A lower bound worked in full for triplet borylnitrene (H₂BN), (4e, 4o)

The model geometry, chosen for the triplet, is planar C2v, with these bond lengths in Å: B–N 1.45; each B–H 1.21. Angle: H1–B–H2 121°. H is the Coulomb Hamiltonian of 4 electrons in the 4 natural orbitals of a ³A₂ CASSCF/cc-pVDZ solution, with 5 inner orbitals (4 a₁, 1 b₂) kept full.

Orbitals (C2v labels; main atomic weights; outer means beyond the valence shells):
1 (a₁): on N; N 2s 54%, N 2p 45%
2 (b₁): π(B–N); N 2p 86%, B 2p 13%
3 (b₂): N 2p
4 (b₁): partly outer

With E_pq = Σ_σ a†_pσ a_qσ, and leaving out the constant energy of the nuclei and inner orbitals, H = Σ h_pq E_pq + ½ Σ (pq|rs)(E_pq E_rs − δ_qr E_ps). The integrals below, rounded to whole millihartrees (mEh), define this finite model, whose lower bounds say nothing about the continuum. Those not related to them by permutation symmetry are zero.
h₁₁ = −2540, h₂₂ = −2161, h₃₃ = −2194, h₄₄ = −1052, h₂₄ = −381
(11|11) = 765, (22|22) = 608, (33|33) = 657, (44|44) = 527, (11|22) = 580, (11|33) = 615, (11|44) = 567, (22|33) = 569, (22|44) = 536, (33|44) = 508
(12|12) = 72, (13|13) = 84, (14|14) = 85, (23|23) = 30, (24|24) = 112, (34|34) = 12
(11|24) = 177, (12|14) = 72, (22|24) = 95, (23|34) = 10, (24|33) = 103, (24|44) = 83

Enclose its lowest triplet energy E by a trial state and a certificate short enough to check.

Energy bounds are rounded outwards (lower ones down, upper ones up), and floors on eigenvalues and the certificate's constant are rounded down. Gaps come from the printed energies.

The determinant Φ with occupations |2110⟩ and parallel open spins has E₀ = 2h₁₁ + h₂₂ + h₃₃ + (11|11) + 2(11|22) + 2(11|33) + (22|33) − (12|12) − (13|13) − (23|23) = −5897. These orthogonal functions have its spin:
E₂₁E₄₁Φ, with coupling to Φ (12|14) = 72, lies −2h₁₁ + h₂₂ + h₄₄ − (11|11) + (22|22) − 2(11|22) − 2(11|33) + (22|33) + 2(22|44) + (33|44) + (12|12) + (13|13) − (24|24) − (34|34) = 1501 above it
E₄₁²Φ/2, with coupling to Φ (14|14) = 85, lies −2h₁₁ + 2h₄₄ − (11|11) + (44|44) − 2(11|22) − 2(11|33) + 2(22|44) + 2(33|44) + (12|12) + (13|13) − (24|24) − (34|34) = 2468 above it
On Φ and these, H − E₀ has the lower triangle [0; 72, 1501; 85, −100, 2468]. The coefficients 1, −0.05, −0.04 give E ≤ −5897 − 6.6987/1.0041 ≤ −5903.67. Full CI, which is numerically exact, gives E ≤ −5903.703, so the correlation energy E₀ − E is 6.703 mEh.

On 4 electrons, H is a sum over pairs of K = (h + h′)/3 + v, where h and h′ act on the pair's two electrons and v is their repulsion. A triplet has on average 2 singlet and 4 triplet pairs. Each costs at least K's lowest eigenvalue for its spin (the D condition). The normalized pair 11 has 2×(−2540)/3 + 765 = −928.3, and 12 has (−2540 − 2161)/3 + 580 ± 72. Here are K's blocks, as rounded lower triangles, each with a floor on its eigenvalues that was proved by exact elimination.
Singlet 11, 22, 24, 33, 44: [−928.3; 72.0, −832.7; 101.8, −45.3, −423.0; 84.0, 30.0, 14.1, −805.7; 85.0, 112.0, −62.2, 12.0, −174.3] ≥ −1008.9
Singlet 12, 14: [−915.0; 122.0, −545.3] ≥ −951.7
Singlet 13: −879.0
Singlet 23, 34: [−852.7; −14.0, −562.0] ≥ −853.4
Triplet 12, 14: [−1059.0; −22.0, −715.3] ≥ −1060.5
Triplet 13: −1047.0
Triplet 23, 34: [−912.7; 34.0, −586.0] ≥ −916.3
Triplet 24: −647.0
So E ≥ −2×1008.9 − 4×1060.5 = −6259.8, a gap of 5313% of the correlation energy.

Holes give the Q condition. The full shell has the Fock elements F₁₁ = −2540 + 765 + 2×580 − 72 + 2×615 − 84 + 2×567 − 85 = 1508, F₂₂ = −2161 + 608 + 2×580 − 72 + 2×569 − 30 + 2×536 − 112 = 1603, F₃₃ = −2194 + 657 + 2×615 − 84 + 2×569 − 30 + 2×508 − 12 = 1721, F₄₄ = −1052 + 527 + 2×567 − 85 + 2×536 − 112 + 2×508 − 12 = 2488 and F₂₄ = 275, and the energy tr(h + F) = −627. Its 4 holes have −F for h and the same repulsion, and form 2 singlet and 4 triplet pairs.
Singlet 11, 22, 24, 33, 44: [−240.3; 72.0, −460.7; 101.8, 4.7, −715.7; 84.0, 30.0, 14.1, −490.3; 85.0, 112.0, −12.3, 12.0, −1131.7] ≥ −1156.8
Singlet 12, 14: [−385.0; 157.3, −680.0] ≥ −748.2
Singlet 13: at least −377.4
Singlet 23, 34: [−509.0; 21.3, −883.0] ≥ −884.3
Triplet 12, 14: [−529.0; 13.3, −850.0] ≥ −850.6
Triplet 13: at least −545.4
Triplet 23, 34: [−569.0; −1.3, −907.0] ≥ −907.1
Triplet 24: at least −939.7
So E ≥ −627 − 2×1156.8 − 4×939.7 = −6699.4, a gap of 11871%.

Subtracting squares first does better. Let γ_pq = ⟨E_pq⟩ and Γ_pq,rs = Σ_στ ⟨a†_pσ a†_qτ a_sτ a_rσ⟩ = Γ_qp,sr = Γ_rs,pq in a real state, so that ⟨H⟩ = Σ h_pq γ_pq + ½ Σ (pr|qs) Γ_pq,rs. ‖B‖² is ⟨B†B⟩ summed over any spin components, P†_pq = a†_p↑a†_q↓ + a†_q↑a†_p↓ (one term if p = q), and σ_pq = a†_p σ a_q with Pauli's matrices.
s₁ = ‖P†₁₂ + 0.59P†₁₄‖² = 2.6962 − 1.3481γ₁₁ − γ₂₂ − 0.3481γ₄₄ − 1.18γ₂₄ + Γ₁₂,₁₂ + Γ₁₂,₂₁ + 0.3481Γ₁₄,₁₄ + 0.3481Γ₁₄,₄₁ + 1.18Γ₁₂,₁₄ + 1.18Γ₁₂,₄₁
s₂ = ‖P†₁₁ + 0.22P†₃₃ + 0.06P†₂₄ + 0.04P†₄₄‖² = 1.0572 − γ₁₁ − 0.0036γ₂₂ − 0.0484γ₃₃ − 0.0052γ₄₄ − 0.0048γ₂₄ + 0.5Γ₁₁,₁₁ + 0.0036Γ₂₄,₂₄ + 0.0036Γ₂₄,₄₂ + 0.0242Γ₃₃,₃₃ + 0.0008Γ₄₄,₄₄ + 0.12Γ₁₁,₂₄ + 0.22Γ₁₁,₃₃ + 0.04Γ₁₁,₄₄ + 0.0264Γ₂₄,₃₃ + 0.0048Γ₂₄,₄₄ + 0.0088Γ₃₃,₄₄
s₃ = ‖P†₁₃‖² = 2 − γ₁₁ − γ₃₃ + Γ₁₃,₁₃ + Γ₁₃,₃₁
s₄ = ‖P†₁₁ + 0.54P†₂₂ + 0.06P†₂₄ + 0.04P†₄₄‖² = 1.3004 − γ₁₁ − 0.2952γ₂₂ − 0.0052γ₄₄ − 0.0696γ₂₄ + 0.5Γ₁₁,₁₁ + 0.1458Γ₂₂,₂₂ + 0.0036Γ₂₄,₂₄ + 0.0036Γ₂₄,₄₂ + 0.0008Γ₄₄,₄₄ + 0.54Γ₁₁,₂₂ + 0.12Γ₁₁,₂₄ + 0.04Γ₁₁,₄₄ + 0.0648Γ₂₂,₂₄ + 0.0216Γ₂₂,₄₄ + 0.0048Γ₂₄,₄₄
s₅ = ‖E₂₃ + 0.25E₃₂‖² = 0.0625γ₂₂ + γ₃₃ + 1.0625Γ₂₃,₃₂ + 0.5Γ₂₂,₃₃
s₆ = ‖σ₁₄ − 0.06σ₂₁ − 0.04σ₄₁‖² = 0.0156γ₁₁ + 3γ₄₄ − 0.0072Γ₁₂,₁₂ − 0.0036Γ₁₂,₂₁ − 2.0032Γ₁₄,₁₄ − 1.0016Γ₁₄,₄₁ + 0.36Γ₁₁,₂₄ + 0.24Γ₁₁,₄₄ − 0.0096Γ₁₂,₁₄ − 0.0048Γ₁₂,₄₁
s₇ = ‖σ₁₁ − 0.65σ₄₄ − 0.48σ₂₄‖² = 3γ₁₁ + 1.9587γ₄₄ − 3Γ₁₁,₁₁ + 1.3Γ₁₄,₁₄ + 2.6Γ₁₄,₄₁ − 0.4608Γ₂₄,₂₄ − 0.2304Γ₂₄,₄₂ − 1.2675Γ₄₄,₄₄ + 0.96Γ₁₂,₁₄ + 1.92Γ₁₂,₄₁ − 1.872Γ₂₄,₄₄
s₈ = ‖E₂₄ − 0.42E₃₃ + 0.21E₁₁‖² = 0.0441γ₁₁ + 0.1764γ₃₃ + γ₄₄ + 0.0441Γ₁₁,₁₁ − 0.1764Γ₁₃,₁₃ + Γ₂₄,₄₂ + 0.1764Γ₃₃,₃₃ + 0.42Γ₁₂,₁₄ − 0.84Γ₂₃,₄₃
s₉ = ‖σ₁₁ + σ₄₄ + 0.73σ₂₄‖² = 3γ₁₁ + 4.5987γ₄₄ − 3Γ₁₁,₁₁ − 2Γ₁₄,₁₄ − 4Γ₁₄,₄₁ − 1.0658Γ₂₄,₂₄ − 0.5329Γ₂₄,₄₂ − 3Γ₄₄,₄₄ − 1.46Γ₁₂,₁₄ − 2.92Γ₁₂,₄₁ − 4.38Γ₂₄,₄₄

In ⟨H⟩ − 90.4s₁ − 381s₂ − 101.6s₃ − 125s₄ − 39.7s₅ − 216s₆ − 25s₇ − 34s₈ − 4s₉, these coefficients change:
constant: −2.6962×90.4 − 1.0572×381 − 2×101.6 − 1.3004×125 ≥ −1012.28
γ₁₁: −2540 + 1.3481×90.4 + 381 + 101.6 + 125 − 0.0156×216 − 3×25 − 0.0441×34 − 3×4 ≈ −1902.4
γ₂₂: −2161 + 90.4 + 0.0036×381 + 0.2952×125 − 0.0625×39.7 ≈ −2034.81
γ₃₃: −2194 + 0.0484×381 + 101.6 − 39.7 − 0.1764×34 ≈ −2119.66
γ₄₄: −1052 + 0.3481×90.4 + 0.0052×381 + 0.0052×125 − 3×216 − 1.9587×25 − 34 − 4.5987×4 ≈ −1767.26
γ₂₄: −762 + 1.18×90.4 + 0.0048×381 + 0.0696×125 ≈ −644.8
Γ₁₁,₁₁: 382.5 − 0.5×381 − 0.5×125 + 3×25 − 0.0441×34 + 3×4 ≈ 215
Γ₁₂,₁₂: 580 − 90.4 + 0.0072×216 ≈ 491.16
Γ₁₂,₂₁: 72 − 90.4 + 0.0036×216 ≈ −17.62
Γ₁₃,₁₃: 615 − 101.6 + 0.1764×34 ≈ 519.4
Γ₁₃,₃₁: 84 − 101.6 = −17.6
Γ₁₄,₁₄: 567 − 0.3481×90.4 + 2.0032×216 − 1.3×25 + 2×4 ≈ 943.72
Γ₁₄,₄₁: 85 − 0.3481×90.4 + 1.0016×216 − 2.6×25 + 4×4 ≈ 220.88
Γ₂₂,₂₂: 304 − 0.1458×125 ≈ 285.78
Γ₂₃,₃₂: 30 − 1.0625×39.7 ≈ −12.18
Γ₂₄,₂₄: 536 − 0.0036×381 − 0.0036×125 + 0.4608×25 + 1.0658×4 ≈ 549.96
Γ₂₄,₄₂: 112 − 0.0036×381 − 0.0036×125 + 0.2304×25 − 34 + 0.5329×4 = 84.07
Γ₃₃,₃₃: 328.5 − 0.0242×381 − 0.1764×34 ≈ 313.28
Γ₄₄,₄₄: 263.5 − 0.0008×381 − 0.0008×125 + 1.2675×25 + 3×4 ≈ 306.78
Γ₁₁,₂₂: 72 − 0.54×125 = 4.5
Γ₁₁,₂₄: 144 − 0.12×381 − 0.12×125 − 0.36×216 = 5.52
Γ₁₁,₃₃: 84 − 0.22×381 = 0.18
Γ₁₁,₄₄: 85 − 0.04×381 − 0.04×125 − 0.24×216 = 12.92
Γ₁₂,₁₄: 354 − 1.18×90.4 + 0.0096×216 − 0.96×25 − 0.42×34 + 1.46×4 ≈ 216.96
Γ₁₂,₄₁: 144 − 1.18×90.4 + 0.0048×216 − 1.92×25 + 2.92×4 ≈ 2.04
Γ₂₂,₂₄: 190 − 0.0648×125 = 181.9
Γ₂₂,₃₃: 30 − 0.5×39.7 = 10.15
Γ₂₂,₄₄: 112 − 0.0216×125 = 109.3
Γ₂₃,₄₃: 206 + 0.84×34 = 234.56
Γ₂₄,₃₃: 20 − 0.0264×381 ≈ 9.94
Γ₂₄,₄₄: 166 − 0.0048×381 − 0.0048×125 + 1.872×25 + 4.38×4 ≈ 227.89
Γ₃₃,₄₄: 12 − 0.0088×381 ≈ 8.65
Sharing each, unrounded, among its equal moments gives new integrals, and a new K.
Singlet 11, 22, 24, 33, 44: [−838.27; 4.50, −784.99; 3.90, −23.36, −633.33; 0.18, 10.15, 7.03, −786.54; 12.92, 109.30, 9.16, 8.65, −564.61] ≥ −838.95
Singlet 12, 14: [−838.87; 2.04, −58.62] ≥ −838.88
Singlet 13: at least −838.89
Singlet 23, 34: [−828.00; 19.81, −775.64] ≥ −834.66
Triplet 12, 14: [−803.63; −0.01, −500.38] ≥ −803.64
Triplet 13: at least −803.69
Triplet 23, 34: [−803.64; 0.19, −799.64] ≥ −803.65
Triplet 24: at least −801.47
So E ≥ −1012.28 − 2×838.95 − 4×803.69 = −5904.94, a gap of 18%, and with the short trial state −5904.94 ≤ E ≤ −5903.67.

What each square buys, with the weights optimized afresh each time:
square | E ≥ with those up to it | E ≥ with all but it
s₁ | −6179 | −6056.1
s₂ | −6110 | −6012.3
s₃ | −5988.2 | −6004.6
s₄ | −5942.6 | −5941.5
s₅ | −5920.9 | −5926.8
s₆ | −5913.9 | −5913.2
s₇ | −5909.3 | −5909.1
s₈ | −5905.0 | −5909.1
s₉ | −5904.7 | −5905.0

A semidefinite program over all squares of aa, a†a† and a†a (DQG) certifies −5904.453 (a gap of 11%, in 0.02 s). Adding T1 and T2′, the sums of two squares of cubic operators whose three-electron terms cancel, gives −5903.704 (exact but for rounding).